Weighted Anderson clusters for a spin-½ Heisenberg strip with five sites, one pentagon and one hexagon per cell

Each cell n ∈ ℤ has spins aₙ, bₙ, cₙ, dₙ and fₙ of length ½ (ħ = 1), and

H = Σₙ [2 (aₙ·bₙ + cₙ·aₙ₊₁ + aₙ·dₙ + dₙ·aₙ₊₁) + bₙ·cₙ + bₙ·fₙ + fₙ·cₙ₊₁].

Bound the ground-state energy per cell, e, by sharing each coupling among its copies in a finite cluster, equally and then optimally.

Gaps come from the printed, rounded bounds.

If the translates of K add up to H, then e is at least K's lowest level. All bounds are verified and rounded outwards. On the consecutive sites f₁, a₂, b₂, c₂, d₂, f₂, a₃ (written f₁…a₃), equal shares give

K = 2 (a₂·b₂ + c₂·a₃ + a₂·d₂ + d₂·a₃) + b₂·c₂ + b₂·f₂ + f₁·c₂.

The sectors of K begin at −4.509 for total spin ½ (14 multiplets), −3.634 for 3/2 (14), −0.923 for 5/2 (6) and 2.75 for 7/2 (1). So e ≥ −4.509.

On a₁…c₂, equal shares give

K = a₁·b₁ + a₂·b₂ + 2 (c₁·a₂ + a₁·d₁ + d₁·a₂) + (1/2) (b₁·c₁ + b₂·c₂) + b₁·f₁ + f₁·c₂.

The sectors of K begin at −4.682 for total spin 0 (14 multiplets), −4.374 for 1 (28), −2.969 for 2 (20), −1.001 for 3 (7) and 2.75 for 4 (1). So e ≥ −4.682.

The lowest multiplet has ⟨a₁·b₁⟩ = −0.07 and ⟨a₂·b₂⟩ = −0.22; ⟨b₁·c₁⟩ = −0.14 and ⟨b₂·c₂⟩ = −0.57. To first order, moving part of a positive coupling to a copy with a higher mean raises the level. Optimizing and rounding gives

K = 1.4 a₁·b₁ + 0.6 a₂·b₂ + 2 c₁·a₂ + 2 a₁·d₁ + 2 d₁·a₂ + 1.1 b₁·c₁ − 0.1 b₂·c₂ + b₁·f₁ + f₁·c₂.

The sectors of K begin at −4.4544 for total spin 0, −4.446 for 1, −3.219 for 2, −0.915 for 3 and 2.75 for 4. So e ≥ −4.455.

Matrix-product states of bond dimension χ give e ≤ −3.096 (χ = 2), −3.458 (χ = 4), −3.597 (χ = 8), −3.631 (χ = 16), −3.640 (χ = 32) and −3.641 (χ = 48). For 12 of the 30 clusters tried, picked by their results, the table has the lower bound with equal shares, that level's total spin, and the bound with optimized shares. A gap is the distance to −3.641 as a fraction of |e| ≈ 3.641.

cluster | spins | states | equal shares | total spin | gap | optimized | gap | time
f₁…a₃ | 7 | 128 | −4.509 | ½ | 24% | −4.509 | 24% | 0.02 s
b₁…d₂ | 8 | 256 | −4.310 | 1 | 18% | −4.310 | 18% | 0.02 s
a₁…d₂ | 9 | 512 | −4.149 | ½ | 14% | −4.047 | 11% | 0.07 s
b₁…f₂ | 9 | 512 | −4.334 | ½ | 19% | −4.277 | 17% | 0.07 s
c₁…a₃ | 9 | 512 | −4.216 | ½ | 16% | −4.170 | 15% | 0.08 s
d₁…b₃ | 9 | 512 | −4.571 | ½ | 26% | −4.397 | 21% | 0.07 s
f₁…c₃ | 9 | 512 | −4.593 | ½ | 26% | −4.351 | 20% | 0.07 s
b₁…a₃ | 10 | 1024 | −4.227 | 0 | 16% | −3.996 | 9.8% | 0.1 s
a₁…a₃ | 11 | 2048 | −4.190 | ½ | 15% | −3.927 | 7.9% | 0.2 s
c₁…d₃ | 12 | 4096 | −4.129 | 1 | 13% | −3.881 | 6.6% | 0.3 s
b₁…d₃ | 13 | 8192 | −3.964 | 3/2 | 8.9% | −3.854 | 5.9% | 0.5 s
a₁…d₃ | 14 | 16384 | −4.026 | 1 | 11% | −3.813 | 4.7% | 2 s

So −3.813 ≤ e ≤ −3.641. The lower bound comes from the row a₁…d₃, whose shares are listed below. Optimized, a₁…a₃ already beats the −3.964 of 13 spins with equal shares. The cluster d₁…b₃, which cuts c₁·a₂, a₁·d₁, b₁·f₁ on the left and a₃·d₃, b₃·c₃, b₃·f₃, f₂·c₃ on the right, leaves an optimized gap of 0.756, which is 1.9 times the 0.406 of a₁…d₂, which cuts c₀·a₁, d₀·a₁, f₀·c₁ on the left and c₂·a₃, d₂·a₃, b₂·f₂ on the right. On a₁…a₃ optimizing gains 0.263. With the rest kept equal, reweighting aₙ·bₙ, cₙ·aₙ₊₁, aₙ·dₙ and dₙ·aₙ₊₁ alone recovers 82% of the unrounded gain; bₙ·cₙ and bₙ·fₙ alone, 38% (separate gains need not add up).

On a₁…d₃, the rounded shares below, listed from left to right, prove e ≥ −3.813. At the optimum, some state of the lowest level gives all copies of a term one mean. The means are uncertified.

term | copies' means at equal shares | new shares | common mean at the optimum | trial state
aₙ·bₙ | −0.40, −0.14, −0.27 | 0.35, 1.18, 0.47 | −0.309 | −0.311
cₙ·aₙ₊₁ | −0.57, −0.37 | 0.86, 1.14 | −0.328 | −0.311
aₙ·dₙ | −0.49, −0.19, −0.34 | 0.24, 1.25, 0.51 | −0.338 | −0.340
dₙ·aₙ₊₁ | −0.31, −0.43 | 0.96, 1.04 | −0.370 | −0.340
bₙ·cₙ | 0.05, −0.23, −0.51 | 0.32, 0.66, 0.02 | −0.227 | −0.170
bₙ·fₙ | −0.48, −0.55 | 0.56, 0.44 | −0.435 | −0.435
fₙ·cₙ₊₁ | −0.38, −0.39 | 0.79, 0.21 | −0.460 | −0.435

Periodic rings have the uncertified energies per cell −3.7782 for 2 cells (inside [−3.813, −3.641]) and −3.6307 for 3 (above).

With coupling J on bₙ·cₙ, bₙ·fₙ and fₙ·cₙ₊₁, the cluster a₁…c₂ has these rounded best shares. The upper bounds use χ ≤ 16.

J | equal-share bound | shares of aₙ·bₙ | bₙ·cₙ | e ≥ | e ≤
0.25 | −3.734 | 0.9, 1.1 | 0.2, 0.05 | −3.721 | −3.044
0.5 | −4.035 | 1, 1 | 0.5, 0 | −3.940 | −3.206
1.5 | −5.350 | 1.75, 0.25 | 1.5, 0 | −5.022 | −4.183
2 | −6.028 | 2, 0 | 2, 0 | −5.605 | −4.780